Moment hierarchy for the spin-1/2 XY model on the J₁–J₂ honeycomb lattice, J = (1, 0.5)

Spins 1/2 with Pauli matrices X, Y, Z sit on the infinite J₁–J₂ honeycomb lattice. Its 2D cell has two sites (A1, A2), and A2(−1,0) is A2 shifted by (−1,0) cells. Each cell's nine bonds form two symmetry classes:
class 1, J₁ = 1: A1–A2, A1–A2(−1,0), A1–A2(0,−1) (first neighbours, making a connected net)
class 2, J₂ = 0.5: A1–A1(1,0), A1–A1(0,1), A1–A1(1,−1), A2–A2(1,0), A2–A2(0,1), A2–A2(1,−1) (second neighbours, making separate nets)
H = Σ J (XᵢXⱼ + YᵢYⱼ) counts each bond once. Bound the ground-state energy per site, e.

Bounds and proved ranges are rounded outwards (lower ends down, upper ends up). Gaps and percentages come from the printed numbers.

Let t₁, t₂ be the means of ⟨XX + YY⟩ over each class. Then e = 1.5 t₁ + 1.5 t₂. Averaged over spin rotations about z, a bond has ⟨XX⟩ = ⟨YY⟩ = t/2. One bond splits into blocks with ZZ = −1 and 1, with levels −2, 2, 0 in class 1; −1, 1, 0 in class 2. Term by term, e ≥ −(3/2) × 2 − 3 × 1 = −6.0000.

Any state bounds e from above. These repeat a unit along the given cell vectors, perhaps with commuting or disjoint gates on top, so that interval arithmetic can evaluate them on the infinite lattice.
optimized unit | repeated by | e ≤
four unentangled spins | (1,0) (1,−2) | −1 + 10⁻⁶
four spins with 18 commuting gates exp(−iθSᶻSᶻ), one a bond, in local axes | (1,0) (1,−2) | −1.2205
one 16-site cluster | (3,−2) (1,2) | −1.2078
one 16-site cluster joined by three 4-site gates | (3,−2) (1,2) | −1.2453

The matrix ⟨P†Q⟩ over any list of operators is positive semidefinite in every state. A ground state averaged over symmetries keeps its energy, so entries can be equated under translations and 12 point operations, and many vanish or coincide by spin symmetries and time reversal. Optimizing over the remaining entries, or moments, is a semidefinite program, whose dual certificate is verified in interval arithmetic. The list is centred on A1, with 1 included, and reach is the sum of an operator's sites' distances from the centre, in bonds. For example, with A1, A2, A1(1,0), A2(−1,0) as sites 0 to 3, the matrix's real part includes
P \ Q | X₀ | X₁ | X₂ | iZ₀Y₂ | iZ₀Y₃
X₀ | 1 | (1/2)t₁ | (1/2)t₂ | (1/2)t₂ | (1/2)t₁
X₁ | (1/2)t₁ | 1 | (1/2)t₁ | 0 | 0
X₂ | (1/2)t₂ | (1/2)t₁ | 1 | −⟨Z₀Z₂⟩ | 0
iZ₀Y₂ | (1/2)t₂ | 0 | −⟨Z₀Z₂⟩ | 1 | ⟨Y₂Y₃⟩
iZ₀Y₃ | (1/2)t₁ | 0 | 0 | ⟨Y₂Y₃⟩ | 1

rung | operators added (how many) | moments | e ≥ | relative gap to −1.2453 | uncertified t₁, t₂ | seconds
1 | X, Y, Z to reach 1 (30); H's own bond strings to reach 1 (18) | 12 | −1.6541 | 33% | −0.63, −0.48 | <0.1
2 | X, Y, Z to reach 4 (327); H's own bond strings to reach 2 (48) | 171 | −1.6507 | 33% | −0.59, −0.51 | 0.4
3 | other Pauli strings on bonds to reach 2 (168) | 351 | −1.4264 | 15% | −0.65, −0.30 | 0.9
4 | products of spins two steps apart to reach 2 (378) | 1253 | −1.4137 | 14% | −0.66, −0.28 | 4
5 | X, Y, Z to reach 6 (705); H's own bond strings to reach 4 (204); other Pauli strings on bonds to reach 3 (462) | 3249 | −1.4069 | 13% | −0.66, −0.27 | 35

Starting from rung 4's −1.4137, each group of operators is either dropped or extended by one shell, and the extensions' gains were used to choose rung 5:
operators | e ≥ if dropped | next reach (how many) | moments | e ≥ if extended
X, Y, Z | −1.4741 | 5 (498) | 1313 | −1.4094
H's own bond strings | −1.4137 | 3 (132) | 1627 | −1.4137
other Pauli strings on bonds | −1.4837 | 3 (462) | 2269 | −1.4108
products of spins two steps apart | −1.4264 | not run | – | –
Dropping other Pauli strings on bonds costs most, 0.07 or 42% of that rung's gap. Of the extensions that were run, that of X, Y, Z gains most, 0.0043 or 2.6% of that rung's gap.

Rung 5 raises the −6.0000 found by hand to −1.4069, with a separate certificate that isn't printed. So −1.4069 ≤ e ≤ −1.2453, which is 0.2453 to 0.4069 below the unentangled state's −1. Diagonalizing 16 sites with periods (3,−2) (1,2) gives an uncertified −1.3159. Minimizing and maximizing a mean under rung 4 and e ≤ −1.2453 bounds it too.
symmetry-averaged mean | rung 5, uncertified | best trial state | proved range
t₁ | −0.664 | −0.537 | −0.938 to −0.267
t₂ | −0.274 | −0.293 | −0.563 to 0.108
XX on A1–A2(1,−1) (2 steps) | 0.252 | not run | −0.010 to 0.538
XX on A1–A2(1,0) (2 steps) | 0.074 | not run | −0.178 to 0.266
XX on A1–A2(2,−1) (3 steps) | −0.093 | not run | −0.306 to 0.213
XX on A1–A2(1,1) (3 steps) | −0.082 | not run | −0.630 to 0.562
XX on A1–A2(−2,−2) (4 steps) | −0.002 | not run | not run

At other values of J₂, rung 4 and a state with commuting gates, its repeating unit and angles chosen afresh for each row, give these bounds, beside the rung's uncertified means:
J₂ | e ≥ | e ≤ | relative gap | t₁ | t₂ | XX on A1–A2(1,−1)
−0.1 | −2.0112 | −1.9608 | 2.6% | −1.16 | 0.92 | −0.43
0.1 | −1.5093 | −1.4246 | 5.9% | −1.15 | 0.72 | −0.32
0.3 | −1.3231 | −1.0589 | 25% | −0.86 | −0.03 | 0.14
0.7 | −1.6393 | −1.3783 | 19% | −0.46 | −0.45 | 0.26
0.9 | −1.9343 | −1.6500 | 17% | −0.35 | −0.52 | 0.24
1.3 | −2.5959 | −2.2043 | 18% | −0.26 | −0.56 | 0.20